Delsarte–Yudin and Cohn–Woo three-point bounds for 36 axes on ℝP⁷ with the Riesz repulsion 1/r^(3/2)

N = 36 undirected axes in ℝ⁸ act as classical particles. Two at an angle θ have the distance r = sin θ. The energy E sums 1/r^(3/2) over all 630 pairs, and E₀ is its minimum.

Bounds are rounded outwards (lower ones down, upper ones up). The percentages that pairs and triples leave or close come from the printed bounds.

With t = cos²θ, a pair has f(t) = 1/(1 − t)^(3/4). The zonal polynomials of ℝP⁷ are P₁ = (8t − 1)/7, P₂ = (40t² − 20t + 1)/21, P₃ = (896t³ − 840t² + 180t − 5)/231, P₄ = (3840t⁴ − 5376t³ + 2240t² − 280t + 5)/429, … By the addition theorem, each structure factor S_k = 1 + (1/18) Σ_pairs P_k(t) is a sum of squares. For h = Σ c_k P_k,
E = 648 c₀ − 18 h(1) + Σ_pairs (f − h) + 18 Σ_(k≥1) c_k S_k,
so E₀ ≥ 648 c₀ − 18 h(1) if h ≤ f and c₁, c₂, … ≥ 0.

Where should h touch f? The uniform moments are ⟨t^j⟩ = 1/8, 3/80, … If S₁ to S_m vanished, a particle's 35 partners would have Σ t^j = 36⟨t^j⟩ − 1 = 7/2, 7/20, … up to j = m. Rule m, the Gauss or Radau quadrature for these sums, puts w partners at each root t of a polynomial. As f's derivatives are nonnegative, its Hermite interpolant there is an h ≤ f. Each has c_k ≥ 0, and proves E₀ ≥ 18 Σ w f. The last column is the rule's own 1 + Σ w P_(m+1)(t), which no real configuration can make negative. All entries are calculated from the unrounded t and w.
m | polynomial | t (w) | f(t) | lower bound | S_(m+1)
1 | 10t − 1 | 1/10 (35) | 1.082 | 681.802 | 0
The rule for m = 2 is the same. Rule 1 has S₃ = 1.8, S₄ = 0.54, S₅ = 1.2, S₆ = 1.0, S₇ = 0.92, and nothing negative up to k = 12, so by duality those degrees add nothing.

The tangent at t = 0.1 is, to 6 decimals,
h = 1.082226 + 0.901855(t − 0.1)
= 0.992041 + 0.901855t
= 1.104773 + 0.789123 P₁.
Here f − h = (t − 0.1)² f⁽²⁾(ξ)/2 ≥ 0, h(1) = 1.893896 and E₀ ≥ 681.80.

Rule 1 needs equiangular axes with Σ_z (x·z)(z·y) = (9/2) x·y. Among the 34 triangles on a pair, positive minus negative products of cosines would number (5/2)/√t = 7.9057, so 20.953 would be positive, which isn't an integer. About one particle, each of its partners would see others at azimuthal cosines 0.24 (×20.953), −0.462 (×13.047), so (from the unrounded values) their structure factors on S⁶ would start 0, 0, 0, 0, 2.21, 1.67.

For three distinct particles x, y, z let u = x·y, v = x·z, p = y·z − uv and q = (1 − u²)(1 − v²). The zonal polynomials of the azimuths about x become Q₀ = 1, Q₁ = p, Q₂ = (7p² − q)/6, Q₃ = (3p³ − pq)/2, Q₄ = (33p⁴ − 18p²q + q²)/16, Q₅ = (143p⁵ − 110p³q + 15pq²)/48, … Averaged over triples, for i, j of the parity of k, M_k[i, j] = 34⟨u^i v^j Q_k⟩ + ⟨u^(i+j) (1 − u²)^k⟩ is positive semidefinite, by the same addition theorem, and the Gram determinant requires q ≥ p². A semidefinite program adds this up to total degree D, and interval arithmetic verifies its bound (D = 20 lost precision and is left out).
D | moments | nearest shells t (w) with w > 0.06, uncertified | lower bound | seconds
8 | 14 | 0.1 (35) | no gain | 0.4
12 | 33 | 0.1 (35) | no gain | 0.4
16 | 63 | 0.1 (35) | no gain | 0.98

The best of 1000 numerical descents has, numerically, the same distances around every particle. Its pairs lie at t = 0.082 (×378), 0.128 (×252), where f = 1.066, 1.108 (at the unrounded t). Its verified energy gives 681.802 ≤ E₀ ≤ 682.085. Random positions average 717.60, so the correlation energy (the amount that the upper bound saves) is 35.52. Pairs alone leave 0.80% of the correlation energy. Triples close 0% of that at D = 8, 0% at D = 12 and 0% at D = 16, leaving 0.80%.